From D towards DQG, one inequality at a time: HCAl, (6e, 7o)

The model geometry is Cs, with these bond lengths in Å: Al–C 1.86; C–H 1.11. Angle: H–C–Al 136°. H is the Coulomb Hamiltonian of 6 electrons in the 7 natural orbitals of a ¹A′ CASSCF/cc-pVDZ solution, with 7 inner orbitals (6 a′, 1 a″) kept full. This finite model is defined by its integrals in double precision, and its lower bounds say nothing about the continuum.

Orbitals (Cs labels; main atomic weights):
1 (a′): σ(C–H); H 1s 43%, C 2p 39%
2 (a″): π(Al–C); C 2p 63%, Al 3p 36%
3 (a′): nonbonding; Al 3s 49%, C 2p 23%
4 (a′): mixed; C 2p 59%, Al 3p 27%
5 (a″): π*(Al–C); Al 3p 64%, C 2p 36%
6 (a′): σ*(C–H); H 1s 48%, C 2p 24%
7 (a′): in-plane π*(Al–C); Al 3p 63%, C 2p 16%

The determinant Φ with occupations |2220000⟩ lies at −280.1469 hartree. E is H's lowest singlet eigenvalue, in millihartree (mEh) from there, and −E will be called the correlation energy. Starting from the D lower bound, how much does each short violated inequality of type Q or G buy?

Energy bounds are rounded outwards (lower ones down, upper ones up). The gaps and percentages that follow come from the printed numbers.

⟨H⟩ is linear in the one- and two-electron density matrices (the moments), so its minimum under conditions that every state obeys is a lower bound, here certified in interval arithmetic. The minimizing moments are called the optimum. With annihilators a, occupations n = a†a and their total N, ⟨B†B⟩ ≥ 0 for any linear combination B of monomials aa (D), a†a† (Q) or a†a (G). The moments are spin-invariant, and obey the sum rules ⟨X(N − 6)⟩ = ⟨XS_z⟩ = 0 for X = 1 or a†a.

Full CI (260 ¹A′ functions) gives a state Ψ with the leading weights |2220000⟩ 0.773, |2202000⟩ 0.077, |2111100⟩ 0.059, |2020200⟩ 0.023, |2022000⟩ 0.020, |2002200⟩ 0.011 and occupations 1.977, 1.813, 1.718, 0.296, 0.154, 0.022, 0.019. Another singlet lies only about 27 mEh higher, so an optimum may resemble a mixture of states more than Ψ. Ψ proves E ≤ −118.58 and is numerically exact, so a lower bound's gap to that is its own slack. D gives E ≥ −2019.0, a gap of 1603% of the correlation energy, and DQG gives E ≥ −137.21 (16%, in 0.3 s). Each step below finds a few monomials that expose a violation in the last optimum, imposes the condition on all their combinations (a small block of its matrix), and minimizes again. Progress is given as a share of the way from D to DQG. Moments are uncertified, and those of the D optimum include the occupations 2.903, 0.001, 2.137, 0.836, 0.002, 0.063, 0.059.

Step 1. The optimum violates G on orbitals 1 [σ(C–H)] and 3 [nonbonding]. For B = a†₁↑a₃↓, B†B = (1−n₁↑)n₃↓ = n₃↓ − n₁↑n₃↓ has the mean 0.009 in Ψ, but −2.046 in that optimum. Then E ≥ −1490.8, up by 528.2, and 28% of the way.

Step 2. The optimum violates Q on orbital 1 [σ(C–H)]. For B = a†₁↑a†₁↓, B†B = (1−n₁↑)(1−n₁↓) = 1 − n₁↑ − n₁↓ + n₁↑n₁↓ has the mean 0.009 in Ψ, but −1.564 in that optimum. Then E ≥ −1157.6, up by 333.2, and 46% of the way.

Step 3. The optimum violates G on orbitals 1 [σ(C–H)] and 4 [mixed]. Take B₁ = a†₁↑a₄↑ and B₂ = a†₄↓a₁↓.
rounded mean of | Ψ | after step 2
B₁†B₁ = (1−n₁↑)n₄↑ = n₄↑ − n₁↑n₄↑ | 0.002 | −0.183
B₂†B₂ = n₁↓(1−n₄↓) = n₁↓ − n₁↓n₄↓ | 0.843 | −0.246
B₁†B₂ = a†₄↑a₁↑a†₄↓a₁↓ = a†₄↑a†₄↓a₁↓a₁↑ | −0.013 | −1.129
The last column's −0.246 for B₂ is already impossible, and the cross term makes it worse. For B = B₁ + B₂, ⟨B†B⟩ = −0.183 − 0.246 − 2×1.129 = −2.687, against 0.819 in Ψ. Then E ≥ −1134.3, up by 23.3, and 47% of the way.

Step 4. The optimum violates G on orbitals 3 [nonbonding] and 4 [mixed]. Take B₁ = a†₄↓a₃↓ and B₂ = a†₃↑a₄↑.
rounded mean of | Ψ | after step 3
B₁†B₁ = n₃↓(1−n₄↓) = n₃↓ − n₃↓n₄↓ | 0.828 | 0.181
B₂†B₂ = (1−n₃↑)n₄↑ = n₄↑ − n₃↑n₄↑ | 0.117 | 0.099
B₁†B₂ = a†₃↓a₄↓a†₃↑a₄↑ = a†₃↑a†₃↓a₄↓a₄↑ | −0.262 | −1.138
In the last column the cross term's size exceeds the Cauchy–Schwarz limit √(0.181×0.099) = 0.134. For B = B₁ + B₂, ⟨B†B⟩ = 0.181 + 0.099 − 2×1.138 = −1.996, against 0.421 in Ψ. Then E ≥ −1080.7, up by 53.6, and 50% of the way.

Step 5. The optimum violates G on orbitals 1 [σ(C–H)], 3 [nonbonding] and 4 [mixed]. Take B₁ = a†₄↑a₁↓ and B₂ = a†₃↑a₁↓.
rounded mean of | Ψ | after step 4
B₁†B₁ = n₁↓(1−n₄↑) = n₁↓ − n₁↓n₄↑ | 0.843 | 0.145
B₂†B₂ = n₁↓(1−n₃↑) = n₁↓ − n₁↓n₃↑ | 0.138 | −0.040
B₁†B₂ = −n₁↓a†₃↑a₄↑ | 0.000 | 0.682
The last column's −0.040 for B₂ is already impossible, and the cross term makes it worse. For B = B₁ − B₂, ⟨B†B⟩ = 0.145 − 0.040 − 2×0.682 = −1.259, against 0.981 in Ψ. Then E ≥ −1042.4, up by 38.3, and 52% of the way.

Step 6. The optimum violates G on orbitals 1 [σ(C–H)] and 4 [mixed]. Take B₁ = a†₁↑a₄↓ and B₂ = a†₁↑a₁↓.
rounded mean of | Ψ | after step 5
B₁†B₁ = (1−n₁↑)n₄↓ = n₄↓ − n₁↑n₄↓ | 0.002 | −0.057
B₂†B₂ = (1−n₁↑)n₁↓ = n₁↓ − n₁↑n₁↓ | 0.003 | −0.067
B₁†B₂ = (1 − n₁↑)a†₄↓a₁↓ | 0.000 | −0.425
The last column's −0.067 for B₂ is already impossible, and the cross term makes it worse. For B = B₁ + B₂, ⟨B†B⟩ = −0.057 − 0.067 − 2×0.425 = −0.974, against 0.005 in Ψ. Then E ≥ −989.0, up by 53.4, and 55% of the way.

Step 7. The optimum violates G on orbitals 1 [σ(C–H)], 2 [π(Al–C)] and 3 [nonbonding]. Take B₁ = a†₁↑a₂↓ and B₂ = a†₃↑a₂↓.
rounded mean of | Ψ | after step 6
B₁†B₁ = (1−n₁↑)n₂↓ = n₂↓ − n₁↑n₂↓ | 0.009 | −0.050
B₂†B₂ = n₂↓(1−n₃↑) = n₂↓ − n₂↓n₃↑ | 0.095 | −0.143
B₁†B₂ = −n₂↓a†₃↑a₁↑ | 0.000 | 0.488
The last column's −0.143 for B₂ is already impossible, and the cross term makes it worse. For B = B₁ − B₂, ⟨B†B⟩ = −0.050 − 0.143 − 2×0.488 = −1.169, against 0.104 in Ψ. Then E ≥ −979.1, up by 9.9, and 55% of the way.

Step 8. The optimum violates Q on orbitals 3 [nonbonding] and 4 [mixed]. Take B₁ = a†₃↑a†₃↓ and B₂ = a†₃↑a†₄↓.
rounded mean of | Ψ | after step 7
B₁†B₁ = (1−n₃↑)(1−n₃↓) = 1 − n₃↑ − n₃↓ + n₃↑n₃↓ | 0.107 | 0.057
B₂†B₂ = (1−n₃↑)(1−n₄↓) = 1 − n₃↑ − n₄↓ + n₃↑n₄↓ | 0.035 | −0.055
B₁†B₂ = −(1 − n₃↑)a†₄↓a₃↓ | 0.016 | 0.474
The last column's −0.055 for B₂ is already impossible, and the cross term makes it worse. For B = B₁ − B₂, ⟨B†B⟩ = 0.057 − 0.055 − 2×0.474 = −0.946, against 0.110 in Ψ. Then E ≥ −900.7, up by 78.4, and 59% of the way.

Step 9. The optimum violates Q on orbitals 1 [σ(C–H)] and 2 [π(Al–C)]. Take B₁ = a†₂↑a†₂↓ and B₂ = a†₁↑a†₁↓.
rounded mean of | Ψ | after step 8
B₁†B₁ = (1−n₂↑)(1−n₂↓) = 1 − n₂↑ − n₂↓ + n₂↑n₂↓ | 0.057 | 0.056
B₂†B₂ = (1−n₁↑)(1−n₁↓) = 1 − n₁↑ − n₁↓ + n₁↑n₁↓ | 0.009 | 0.000
B₁†B₂ = a₂↓a₂↑a†₁↑a†₁↓ = a†₁↑a†₁↓a₂↓a₂↑ | 0.004 | −0.434
In the last column B₂ has a mean square of about zero, which by Cauchy–Schwarz leaves no room for such a cross term. For B = B₁ + B₂, ⟨B†B⟩ = 0.056 + 0.000 − 2×0.434 = −0.812, against 0.074 in Ψ. Then E ≥ −897.9, up by 2.8, and 60% of the way.

Step 10. The optimum violates Q on orbitals 1 [σ(C–H)], 2 [π(Al–C)] and 5 [π*(Al–C)]. Take B₁ = a†₁↑a†₅↓ and B₂ = a†₁↑a†₂↓.
rounded mean of | Ψ | after step 9
B₁†B₁ = (1−n₁↑)(1−n₅↓) = 1 − n₁↑ − n₅↓ + n₁↑n₅↓ | 0.010 | 0.193
B₂†B₂ = (1−n₁↑)(1−n₂↓) = 1 − n₁↑ − n₂↓ + n₁↑n₂↓ | 0.002 | 0.028
B₁†B₂ = −(1 − n₁↑)a†₂↓a₅↓ | 0.000 | 0.373
In the last column the cross term's size exceeds the Cauchy–Schwarz limit √(0.193×0.028) = 0.074. For B = B₁ − B₂, ⟨B†B⟩ = 0.193 + 0.028 − 2×0.373 = −0.525, against 0.012 in Ψ. Then E ≥ −865.3, up by 32.6, and 61% of the way.

Some later steps, taken in the same way:
step | type | the block's lowest eigenvalue | E ≥ | of the way | gap over −E
15 | G | −0.21 | −829.4 | 63% | 599%
20 | Q | −0.15 | −787.2 | 65% | 564%
30 | G | −0.11 | −723.6 | 69% | 510%
40 | G | −0.18 | −672.7 | 72% | 467%

At step 10, withdrawing the block of step 1, 2, 3, 4, 5, 6, 7, 8, 9 or 10 would cost 19.2, under 0.1, 7.0, 48.4, under 0.1, 60.3, 2.8, 65.9, 1.2 or 32.6 mEh. After step 40, the whole matrices still have an eigenvalue of −0.55 in Q and −1.8 in G.